Band minimum with Rashba spin–orbit coupling, in a rectangular lattice with plane group p2mg

A spin-½ particle in the infinite plane has H = p² + 0.8 p₁σy − 0.8 p₂σx + V, where p₁ and p₂ are the components of −i∇ along ∇x and across it (on the side of ∇y), and

V = 0.3 C₁ − 0.4 C₂
C₁ = cos y
C₂ = sin x sin y

The coordinates are the phases bᵢ·r of the cell's reciprocal basis, so ∇² = ∂x² + 0.5∂y², with energies in units of ħ²b₁²/2m. Reciprocal vectors G = (h, j) have integer entries, and |G|² = h² + 0.5j². Bound its least energy E₁ over all Bloch vectors.

Bounds are rounded outwards (lower ones down, upper ones up), and squared distances are rounded up. Percentages come from the printed numbers.

Term by term V ≥ −(0.3×1 + 0.4×1) = −0.7, and subdividing the cell proves V ≥ v = −0.501. First bound E₀, the least energy of p² + V, whose eigenfunction is positive and so fully symmetric.

function | t = p² | mean square
f₁ = 1 | 0 | 1
f₂ = cos y | 0.5 | 1/2
f₃ = sin x sin y | 1.5 | 1/4
f₄ = cos 2y | 2 | 1/2
f₅ = sin x sin 2y | 3 | 1/4

C₁f₁ = f₂
C₂f₁ = f₃
Vf₁ = 0.3 f₂ − 0.4 f₃
C₁f₂ = (1/2) f₁ + (1/2) f₄
C₂f₂ = (1/2) f₅
Vf₂ = 0.15 f₁ + 0.15 f₄ − 0.2 f₅

Orthogonal to f₁ and f₂, p² + V ≥ t + v ≥ 1.5 − 0.501 = 0.999. So E = −0.113 is a lower bound if the Schur complement of p² + V − E on f₁ and f₂ is nonnegative. Each other function lowers that by at most the product of its couplings over t + v − E, which leaves [[a, b], [b, c]], with
a = 0.113 − 0.04/1.112 ≥ 0.077
c = 0.3065 − 0.01125/1.612 − 0.01/2.612 ≥ 0.2956
b = 0.15
As a > 0 and ac ≥ b², E₀ ≥ −0.113. From above, f₁ + u f₂ has energy (0.3 u + 0.25 u²)/(1 + 0.5 u²), and u = −0.52 gives E₀ ≤ −0.077. More functions give −0.1020 ≤ E₀ ≤ −0.1019.

Without V the least energy is min [p² − 0.8 |p|] = −0.16, so E₁ ≥ −0.661. Multiplying the minimizing spinor plane wave by that eigenfunction gives E₁ ≤ E₀ − 0.16 ≤ −0.261. Completing squares, H = (p₁ + 0.4σy)² + (p₂ − 0.4σx)² − 0.32 + V. A gauge field, even a matrix one, can't bring the kinetic energy below that of the spinor's modulus, so this diamagnetic inequality gives E₁ ≥ E₀ − 0.32 ≥ −0.422. Or give a share s of p² to the spin terms and the rest to V, and add the two parts' least energies. These rows include the best of s = 0.1, 0.2, …, 0.9:

s | spin part ≥ | lattice part ≥ | E₁ ≥
0.5 | −0.320 | −0.163 | −0.483
0.7 | −0.229 | −0.209 | −0.438
0.9 | −0.178 | −0.297 | −0.475

V's symmetries, with the spin turned to match, and time reversal leave 1/4 of the zone, a quadrilateral with corners Γ = (0, 0), Y = (0, 1/2), X = (1/2, 0) and S = (1/2, 1/2). Keep 86 spinor waves, and use H ≥ p² − 0.8 |p| − 0.501 on the rest, with |p| ≥ |G| − max |k|, in a Schur complement at energy 0.4, to get a lower matrix. Cut the domain into cells, and let μ be the lower matrix's least eigenvalue at k, which is at most the lowest band there. For any point c, μ − |k − c|² is concave in k, so its least value at the corners bounds the whole cell. With rounded entries, eight triangles give E₁ ≥ −0.332:

corners | μ there | c | squared distance to c | least difference
Γ, Y, (1/4, 1/4) | −0.239, −0.270, −0.316 | (0.19, 0.31) | 0.085, 0.055, 0.006 | −0.325
Γ, (1/4, 0), (1/4, 1/4) | −0.239, −0.309, −0.316 | (0.25, 0.15) | 0.074, 0.012, 0.005 | −0.321
(1/4, 0), X, (1/4, 1/4) | −0.309, −0.298, −0.316 | (0.35, 0.15) | 0.022, 0.034, 0.015 | −0.332
(1/4, 1/4), Y, (1/4, 1/2) | −0.316, −0.270, −0.323 | (0.23, 0.4) | 0.012, 0.058, 0.006 | −0.329
(1/4, 1/4), (1/4, 1/2), (3/8, 3/8) | −0.316, −0.323, −0.322 | (0.29, 0.4) | 0.013, 0.007, 0.008 | −0.330
(1/4, 1/4), X, (1/2, 1/4) | −0.316, −0.298, −0.298 | (0.35, 0.15) | 0.015, 0.034, 0.028 | −0.332
(1/4, 1/4), (1/2, 1/4), S | −0.316, −0.298, −0.298 | (0.35, 0.35) | 0.015, 0.028, 0.034 | −0.332
(3/8, 3/8), (1/4, 1/2), S | −0.322, −0.323, −0.298 | (0.32, 0.47) | 0.008, 0.006, 0.033 | −0.331

Ritz's value at (5/16, 1/2), found by the bisection below, gives E₁ ≤ −0.325442. The slack is the distance to the best upper bound, as a share of E₀ − E₁ ≈ 0.224. Now bisect the worst cell repeatedly, each half keeping its parent's bound if that is better. Here the corner values and distances aren't rounded.

method | E₁ ≥ | slack | time
diamagnetic | −0.422 | 43% | –
sharing, s = 0.7 | −0.438 | 50% | –
two triangles | −0.366 | 18% | 12 ms
eight triangles | −0.3312 | 2.6% | 57 ms
30 triangles | −0.325521 | 0.035% | 0.2 s

So −0.325521 ≤ E₁ ≤ −0.325442. At Γ the band is at least −0.239, so the minimum isn't there. The spin terms gain between 1.39 and 1.40 times what they do without V. At other couplings:

spin–orbit terms times | E₀ − E₁ | without V | a near-best k
0.5 | [0.056, 0.057] | 0.040 | (0.19, 0.001)
1 | [0.223, 0.224] | 0.160 | (0.31, 0.50)
1.5 | [0.457, 0.458] | 0.360 | (0.43, 0.49)